C–H stretches of fluoronitromethane with 4 quanta

In fluoronitromethane (SMILES O=[N+]([O-])CF), with the dihedral O–N–C–F near 0°, take 2 C–H bonds that share their C atom, and no other motion. With Δrᵢ a bond's extension and Morse parameters a = 1.93 Å⁻¹, let xᵢ = aᵢΔrᵢ ∈ ℝ, pᵢ = −i∂/∂xᵢ and yᵢ = 1 − exp(−xᵢ). Masses, angles and B3LYP/def2-SVP force constants, rounded, give in cm⁻¹

H = 67.5(p₁² + p₂²) − 3.79p₁p₂ + 36300(y₁² + y₂²) + 310y₁y₂.

With eigenvalues E₀ ≤ E₁ ≤ … counted by multiplicity, enclose the cluster E₁₀ to E₁₄, in which the bonds share 4 quanta. All claims are about this model, not about experiment.

Bounds, including derived ones and the highest Ritz value, are rounded outwards (lower ones down, upper ones up), and the fraction paid for each cross term is rounded up. Percentages come from the printed numbers.

Uncoupled, the Morse levels are 3130.655(v + ½) − 67.5(v + ½)². In products of those states the cluster's diagonal energies are 14270.8 for |40⟩, |04⟩; 14677.6 for |31⟩, |13⟩; 14813.1 for |22⟩. Moving one quantum gives elements such as ⟨40|H|31⟩ = −62.4 and ⟨31|H|22⟩ = −76.7; for harmonic bonds 1 and 2 with a single quantum it would be −1.895·23.19 + 155/23.19 = −37.3, where 23.19 is √(36300/67.5). The eigenvalues of this block are the usual local-mode estimate, and are not bounds.

To count levels, pay for each cross term out of its two squares (2|ab| ≤ a² + b²). That leaves 0.971 of the pᵢ² terms and 0.995 of the yᵢ² terms, so H is at least a sum of Morse oscillators with levels 3077.204(v + ½) − 65.5425(v + ½)². It gives E₁₀ ≥ 14042.4, which is 216 too low. But it has just 15 states with at most 4 quanta, and the lowest of the others, |05⟩, proves E₁₅ ≥ 16464.1.

That is 1589 above the highest Ritz value in those 15 products, 14874.71, so Temple's inequality, with that Ritz vector's variance, gives E₁₄ ≥ 14863.79. For the other levels it would divide by spacings inside the cluster. Lehmann's method needs only the outer gap: if (H − λ)(H − 16464.1) is negative on a j-dimensional space, then E_(15−j) > λ. The table gives the distance between Lehmann's and Ritz's bounds before rounding (but with their floating-point margins), for three levels and for the widest in the cluster, which is also given relative to the cluster's spread of 613.

quanta in the basis | functions | E₀ | E₁₀ | E₁₄ | widest | widest/spread | time
≤ 4 | 15 | 0.00011 | 4.9 | 11 | 11 | 1.8% | 20 ms
≤ 6 | 28 | 2.0×10⁻⁶ | 0.96 | 0.90 | 2.4 | 0.39% | 30 ms
≤ 8 | 45 | 3.9×10⁻⁷ | 0.031 | 0.025 | 0.057 | 0.0093% | 40 ms
≤ 10 | 66 | 4.3×10⁻⁷ | 0.0016 | 0.0010 | 0.0018 | 0.00029% | 40 ms

The best enclosures are 3096.65065 ≤ E₀ ≤ 3096.65066 and the following. The last column is the Ritz state's weight on products with all quanta in one bond, uncertified.

level | enclosure | block's eigenvalue | which is | weight
E₁₀ | [14258.7547, 14258.7564] | 14260.46 | too high | 0.97
E₁₁ | [14259.8815, 14259.8832] | 14261.63 | too high | 0.98
E₁₂ | [14621.2386, 14621.2405] | 14623.38 | too high | 0.03
E₁₃ | [14688.9145, 14688.9162] | 14691.03 | too high | 0.02
E₁₄ | [14871.4773, 14871.4784] | 14873.38 | too high | 0.002

The same calculation encloses the lower clusters. The lowest 2 levels of a cluster span [69.747, 69.748] with 1 quantum, [30.496, 30.497] with 2, [7.3120, 7.3123] with 3 and [1.1251, 1.1285] with 4. So for these C–H bonds the span provably shrinks from 1 to 4 quanta.

Gaps and ratios use the printed bounds unless stated. Intermediate decimals and uncertified values are each rounded from full precision.